Counting the levels of SN²²⁺ under −12.5 at R = 0.6

An electron in ℝ³ has H = −½Δ − 16/r_A − 7/r_B in atomic units, with A and B fixed 0.6 apart. How many states, not counting spin, lie below E = −12.5?

Intervals for energies are rounded outwards (lower ends down, upper ends up). The percentage comes from the printed numbers.

The united atom, of charge 23, has n < 23/5 there, or 1 + 4 + 9 + 16 = 30 states. The classical phase space holds 30.1. None of this is a proof.

With ξ = (r_A+r_B)/0.6, η = (r_B−r_A)/0.6 and axial angular momentum ±m, 2r_Ar_B(H + 12.5) splits into
X = −∂(ξ²−1)∂ + m²/(ξ²−1) + 2.25(ξ²−1) − 13.8ξ and Y = −∂(1−η²)∂ + m²/(1−η²) + 2.25(1−η²) − 5.4η.
Its positive prefactor keeps the number of negative directions, so each pair of eigenvalues with αᵢ + βⱼ < 0 is one level under −12.5, whose united-atom name has l = j+m and n = i+l+1. On Laguerre and Legendre series X and Y are diagonal plus squares. Dropping all squares gives αᵢ ≥ 3(2i+m+1) − m²/4 − 30.36 and βⱼ ≥ l(l+1) − 5.4. Keeping the squares among the first N and L coefficients raises these floors, and setting the other coefficients to zero gives ceilings. That brackets the number of levels at each m:
N | L | m=0 | m=1 | m=2 | m=3 | m≥4 | states | time
0 | 0 | 0–25 | 0–17 | 0–9 | 0–5 | 0–1 | 0–89 | 1 ms
2 | 3 | 6–20 | 5–12 | 3–5 | 1 | 0 | 24–56 | 10 ms
3 | 5 | 9–15 | 5–7 | 3 | 1 | 0 | 27–37 | 20 ms
4 | 7 | 9–10 | 6 | 3 | 1 | 0 | 29–30 | 20 ms
5 | 9 | 9 | 6 | 3 | 1 | 0 | 29 | 20 ms

Here are the eigenvalues, each certified to a unit in its last place, and the last β with which each α has a negative sum. All of them grow with m, so the first empty m ends the list.
m = 0: α = −19.22, −13.19, −6.88, 2.02, …; β = −1.71, 4.17, 7.74, 13.42, 21.30, …. −19.22 pairs up to 13.42 (1sσ to 4fσ); −13.19 pairs up to 7.74 (2sσ to 4dσ); −6.88 pairs up to 4.17 (3sσ, 4pσ).
m = 1: α = −18.9, −11.5, −3.3, 6.8, …; β = 2.3, 7.7, 13.5, 21.3, …. −18.9 pairs up to 13.5 (2pπ to 4fπ); −11.5 pairs up to 7.7 (3pπ, 4dπ); −3.3 pairs up to 2.3 (4pπ).
m = 2: α = −18.2, −9.5, 0.1, …; β = 7.2, 13.5, 21.4, …. −18.2 pairs up to 13.5 (3dδ, 4fδ); −9.5 pairs up to 7.2 (4dδ).
m = 3: α = −17.2, −7.4, …; β = 13.6, 21.6, …. −17.2 pairs up to 13.6 (4fφ).
m = 4: α = −16.1, …; β = 21.8, …. No sum is negative.
That makes exactly 9 + 2×(6 + 3 + 1) = 29 states.

Compared with the united atom, 4sσ has risen above −12.5. The last level in is 4pπ, in [−13.11, −13.10], and the first out is 4sσ, in [−12.34, −12.33]. Phase space was 3.8% too high.

At R = 1.2, X's last terms become 9(ξ²−1) − 27.6ξ, and Y's 9(1−η²) − 10.8η.
m = 0: α = −27.0, −18.9, −6.8, 8.4, …; β = −4.1, 7.6, 13.0, 17.6, 25.2, 35.0, …. −27.0 pairs up to 25.2 (1sσ to 5gσ); −18.9 pairs up to 17.6 (2sσ to 5fσ); −6.8 pairs up to −4.1 (3sσ).
m = 1: α = −24.74, −13.92, −0.03, …; β = 2.83, 12.41, 17.98, 25.38, …. −24.74 pairs up to 17.98 (2pπ to 4fπ); −13.92 pairs up to 12.41 (3pπ, 4dπ).
m = 2: α = −21.9, −9.0, …; β = 10.0, 18.4, 25.8, …. −21.9 pairs up to 18.4 (3dδ, 4fδ).
m = 3: α = −18.6, −4.0, …; β = 17.8, 26.5, …. −18.6 pairs up to 17.8 (4fφ).
m = 4: α = −15.1, …; β = 26.8, …. No sum is negative.
That makes exactly 10 + 2×(5 + 2 + 1) = 26 states. From R = 0.6, the list gains 5gσ and 5fσ but loses 4dδ, 4pπ and 4pσ.

At R = 2.4, X's last terms become 36(ξ²−1) − 55.2ξ, and Y's 36(1−η²) − 21.6η.
m = 0: α = −47.5, −28.5, −4.9, 22.3, …; β = −8.8, 14.8, 30.2, 33.5, 42.7, 50.6, …. −47.5 pairs up to 42.7 (1sσ to 5gσ); −28.5 pairs up to 14.8 (2sσ, 3pσ); −4.9 pairs up to −8.8 (3sσ).
m = 1: α = −39.3, −17.7, 7.8, …; β = 4.0, 25.5, 37.8, 41.8, …. −39.3 pairs up to 37.8 (2pπ to 4fπ); −17.7 pairs up to 4.0 (3pπ).
m = 2: α = −30.7, −6.9, …; β = 16.9, 36.0, …. −30.7 pairs up to 16.9 (3dδ).
m = 3: α = −21.9, …; β = 30.0, …. No sum is negative.
That makes exactly 8 + 2×(4 + 1) = 18 states. From R = 0.6, the list gains 5gσ but loses 4fφ, 4fδ, 4dδ, 4dπ, 4dσ, 4pπ and 4pσ.